Classical Heisenberg spins on the centred rectangular lattice, with J₁, J₂, J₄ and J₅

The infinite centred rectangular lattice consists of the integer points (x, y) with x + y even, with metric R² = x² + 2y². Each site has a classical unit vector S in three dimensions, and H = Σ J Sᵢ·Sⱼ, counting each pair once, with couplings labelled by symmetry class.

class | R² | example | pairs per site
1 | 3 | (0,0) to (1,1) | 2
2 | 4 | (0,0) to (2,0) | 1
4 | 11 | (0,0) to (3,1) | 2
5 | 12 | (0,0) to (2,2) | 2

Bound the ground-state energy per site, E₀, for (J₁, J₂, J₄, J₅) = (4, −3, 1, 1), (6, −5, 4, 5), (−3, −3, 1, 1) and (8, 1, 1, 4).

Decimal bounds are rounded outwards (lower ones down, upper ones up). Gaps come from the printed bounds.

The Luttinger–Tisza method relaxes |S| = 1 on every site to ⟨|S|²⟩ = 1 on average. The energy is then a quadratic form in Fourier modes, so E₀ ≥ min λ(k), where λ is Λ = ½ Σ J e^(ik·r), summed over the separations r. Here k·r = ux + vy.
Λ = 2J₁ cos u cos v + J₂ cos 2u + 2J₄ cos 3u cos v + 2J₅ cos 2u cos 2v

Symmetric points of the zone give:
k₁ = (0°, 0°): 2J₁ + J₂ + 2J₄ + 2J₅
k₂ = (90°, 90°): 2J₅ − J₂
k₃ = (0°, 180°): J₂ + 2J₅ − 2J₁ − 2J₄

For (4, −3, 1, 1), in terms of each class's mean C = ⟨Sᵢ·Sⱼ⟩, the energy per site is E = 8C₁ − 3C₂ + 2C₄ + 2C₅ ≥ −15. A squared sum of the spins a, b, c, … of a cluster is never negative, and averaging it over the cluster's symmetry images constrains these means. Brackets give the classes of its pairs. Elaborate squares can do better than simple ones, but are listed only where they match the best bound from λ.
On the straight row a (0,0), b (1,1), c (2,2) [ab, bc in class 1; ac in 5], ⟨|a + 2b + c|²⟩ = 6 + 8C₁ + 2C₅, so L₁ = 3 + 4C₁ + C₅ ≥ 0. So E + 11 = 2L₁ + 3(1 − C₂) + 2(1 + C₄) ≥ 0.
In floating point, λ = 9, 5, −11 at the symmetric points. The least found is −11, at k₃.
Collinear spins at azimuth k·r on the site at r, with k = (0°, 180°), all at polar angle 90° (as whenever none is given), have C = (−1, 1, −1, 1) and E = −11. So E₀ = −11. Relative to the size of the upper bound, the gaps were 36% (bonds) and 0 (squares). The lower bound used only ⟨|S|²⟩ = 1, so it holds for every mode. The uniform mode has eigenvalue 9, so at magnetization M, E ≥ −11 + 20M², and a field h ≥ 40, which adds −hM, saturates the spins.

For (6, −5, 4, 5), E = 12C₁ − 5C₂ + 8C₄ + 10C₅ ≥ −35.
On the sites of L₁, L₂ = ⟨|a + b + c|²⟩ = 3 + 4C₁ + 2C₅ ≥ 0.
On the triangle a (1,−1), b (0,0), c (3,1) [ab in 1; bc in 4; ac in 5], L₃ = ⟨|a + b + c|²⟩ = 3 + 2C₁ + 2C₄ + 2C₅ ≥ 0. So E + 20 = L₂ + 4L₃ + 5(1 − C₂) ≥ 0.
Here λ = 25, 15, −15 at the symmetric points. A numerical search suggests the line k = (0, q). Along it, with t = cos q, λ = 20t² + 20t − 15, which is least at t = −1/2, where it is −20. The least found is −20, at k = (0°, 120°).
Coplanar spins with k = (0°, 120°) have C = (−1/2, 1, −1/2, −1/2) and E = −20. So E₀ = −20. The gaps were 75% (bonds) and 0 (squares).

For (−3, −3, 1, 1), E = −6C₁ − 3C₂ + 2C₄ + 2C₅ ≥ −13.
On the sites of L₁, L₄ = ⟨|a − b + c|²⟩ = 3 − 4C₁ + 2C₅ ≥ 0.
On a (0,0), b (2,0), c (−1,1), d (1,1), e (0,2), f (1,3) [ac, ad, bd, ce, de, ef in 1; ab, cd in 2; ae, df in a further class 3, with R² = 8; bc in 4; be, cf in 5; af, bf in a further class 7, with R² = 19], L₅ = ⟨|b + 2c + f − a − d − e|²⟩ = 9 − 8C₁ − 6C₂ + 4C₄ + 2C₅ ≥ 0. So E + 6 = (1/2)L₄ + (1/2)L₅ ≥ 0.
Here λ = −5, 5, 3 at the symmetric points. A numerical search suggests the line k = (0, q). Along it, with t = cos q, λ = 4t² − 4t − 5, which is least at t = 1/2, where it is −6. The least found is −6, at k = (0°, 60°).
Coplanar spins with k = (0°, 60°) have C = (1/2, 1, 1/2, −1/2) and E = −6. So E₀ = −6. The gaps were 117% (bonds) and 0 (squares).

For (8, 1, 1, 4), E = 16C₁ + C₂ + 2C₄ + 8C₅ ≥ −27.
On a (−1,−1), b (0,0), c (2,0), d (1,1) [ab, bd, cd in 1; bc in 2; ac in 4; ad in 5], ⟨|a + b + c + d|²⟩ = 4 + 6C₁ + 2C₂ + 2C₄ + 2C₅, so L₆ = 2 + 3C₁ + C₂ + C₄ + C₅ ≥ 0. So E + 25/2 = 3L₂ + (1/2)L₃ + L₆ ≥ 0.
Here λ = 27, 7, −9 at the symmetric points. A numerical search suggests the line k = (0, q). Along it, with t = cos q, λ = 16t² + 18t − 7, which is least at t = −9/16, where it is −193/16. The least found is −12.0625, at k = (0°, 124.2°). A grid of N steps along each reciprocal period misses at most B(2π/N)²/8, where B sums bounds on Λ's second derivatives in those phases. With B = 60, the grids N = 8, 64, 8192 (refined only where needed, in interval arithmetic) have the least λ = −11.7279, −12.06173, −12.0625, and so prove E₀ ≥ −16.4, −12.135, −12.0626.
Coplanar spins with k = (0°, 124.2°) have C = (−0.56208, 1, −0.56208, −0.36812) and E ≤ −12.0624. So −12.0626 ≤ E₀ ≤ −12.0624. The gaps were 124% (bonds), 3.6% (squares) and 0.0017% (Luttinger–Tisza, all from the grid and rounding).